The first electron miniband of a nonpolar ZnO/MgZnO superlattice with eight layers in 13.8 nm

At zero in-plane momentum, an electron's envelope u(z) has H = −(d/dz) p (d/dz) + V, with p = (38.1/m) meV nm² for a relative mass m. These model layers repeat without end:

layer | material | d (nm) | V (meV) | m
1 | Mg0.3Zn0.7O | 0.8 | 420 | 0.3
2 | ZnO | 3 | 0 | 0.24
3 | Mg0.3Zn0.7O | 1.2 | 420 | 0.3
4 | ZnO | 2.5 | 0 | 0.24
5 | Mg0.3Zn0.7O | 0.8 | 420 | 0.3
6 | ZnO | 2.5 | 0 | 0.24
7 | Mg0.3Zn0.7O | 0.5 | 420 | 0.3
8 | Mg0.1Zn0.9O | 2.5 | 140 | 0.26

Enclose miniband 1 for all Bloch vectors, in meV.

All bounds are rounded outwards (lower ones down, upper ones up). Widths, gaps and percentages come from the printed bounds.

A free (Neumann) cut lets u jump, so it can only lower the levels. A hard (Dirichlet) one forces u = 0, and can only raise them. Neither leaves any dependence on the Bloch vector. Cutting all eight interfaces leaves boxes with levels V + p(jπ/d)², from j = 0 if free and j = 1 if hard. Here p ≈ 127.0, 158.75, 127.0, 158.75, 127.0, 158.75, 127.0, 146.54 and pπ²/d² ≈ 1958, 174.1, 870.4, 250.7, 1958, 250.7, 5014, 231.4. Rounded outwards, the free levels start 0, 0 and the hard ones 175, 251.

Cutting through the middles of layers 1, 3, 5 and 7 leaves four wells.

between layers | lowest free levels ≥ | lowest hard levels ≤
1 and 3 | 63.99 | 99.33, 398.90
3 and 5 | 79.32 | 130.08
5 and 7 | 63.90, 305.09 | 151.54
7 and 1 | 186.19 | 282.36

Sorted, these put miniband 1 in [63.90, 99.33] and miniband 2 above 63.99, which doesn't separate them.

Each level is certified by a count. A layer's solution with end values u and w gives ⟨H − E⟩ = a(u² + w²) − 2buw, where q = √(|E − V|/p), a = pq cot qd and b = pq/sin qd (hyperbolic if E < V). Adding these forms gives an exact Schur complement, a cyclic matrix in which neighbouring interfaces couple by −b (the last by +b if u is antiperiodic). So the levels below E number Σ ⌊qd/π⌋, over layers with E > V, plus that matrix's negative pivots (Wittrick–Williams).

By Floquet theory the bottom of miniband 1 is the first periodic level. At E = 76.28, with p and q unrounded in the later columns:

layer | E − V | q | qd | a | b
1 | −343.72 | 1.6451 | 1.316 | 241.313 | 120.746
2 | 76.28 | 0.6932 | 2.080 | −61.374 | 126.001
3 | −343.72 | 1.6451 | 1.974 | 217.150 | 59.173
4 | 76.28 | 0.6932 | 1.733 | −18.003 | 111.506
5 | −343.72 | 1.6451 | 1.316 | 241.313 | 120.746
6 | 76.28 | 0.6932 | 1.733 | −18.003 | 111.506
7 | −343.72 | 1.6451 | 0.823 | 308.859 | 227.467
8 | −63.72 | 0.6594 | 1.649 | 104.054 | 38.597

From the interface before layer 1, the diagonal is 345.367, 179.939, 155.776, 199.147, 223.310, 223.310, 290.856, 412.913 and the corner entry −38.597. These rounded entries have pivots 345, 138, 40.5, 113, 113, 94.3, 159, 0.65, of the same signs as the exact ones, so the count is 0 + 0 = 0 and the bottom is above 76.28.

The top of miniband 1 is the first antiperiodic level. At E = 77.08:

layer | E − V | q | qd | a | b
1 | −342.92 | 1.6432 | 1.315 | 241.139 | 120.819
2 | 77.08 | 0.6968 | 2.090 | −63.282 | 127.440
3 | −342.92 | 1.6432 | 1.972 | 216.935 | 59.246
4 | 77.08 | 0.6968 | 1.742 | −19.128 | 112.260
5 | −342.92 | 1.6432 | 1.315 | 241.139 | 120.819
6 | 77.08 | 0.6968 | 1.742 | −19.128 | 112.260
7 | −342.92 | 1.6432 | 0.822 | 308.736 | 227.524
8 | −62.92 | 0.6553 | 1.638 | 103.559 | 38.786

From the interface before layer 1, the diagonal is 344.698, 177.857, 153.653, 197.807, 222.011, 222.011, 289.608, 412.295 and the corner entry 38.786. These rounded entries have pivots 345, 136, 33.8, 94.0, 87.9, 55.9, 64.3, −3.3, of the same signs as the exact ones, so the count is 0 + 1 = 1 and the top is below 77.08.

Bisecting on the same count gives the levels for each choice of cut:

cut at | bottom ≥ | top ≤ | excess over the last row's width | time
every interface | 0 | 175 | 2.2×10⁴% | –
every barrier | 63.90 | 99.33 | 4357% | 0.3 s
middle of layer 1 only | 67.5 | 82.0 | 1724% | 0.1 s on average
middle of layer 2 only | 75.42 | 84.03 | 983% | –
middle of layer 3 only | 73.7 | 85.0 | 1321% | –
middle of layer 4 only | 76.14 | 79.40 | 310% | –
middle of layer 5 only | 75.77 | 78.29 | 217% | –
middle of layer 6 only | 75.36 | 77.67 | 191% | –
middle of layer 7 only | 69.37 | 77.33 | 901% | –
middle of layer 8 only | 76.227 | 77.188 | 21% | –
no cut | 76.283 | 77.078 | – | 0.1 s

The free cut in layer 1 loses about 8.8 at the bottom. Adding γu² just after it and subtracting γu² just before it changes nothing in the uncut crystal, but makes the bound 73.512 at γ = 81, 76.263 at γ = 160 and −462.632 at γ = 330 meV nm. These γ are chosen from the uncut crystal's edge state, as about half, once and twice its p(du/dz)/u ≈ 163 there.

With no cut, the bottom is also at most 76.284 and the top at least 77.077, so the width lies in [0.793, 0.795]. Miniband 2 starts in [85.624, 85.625], so the gap above lies in [8.546, 8.548].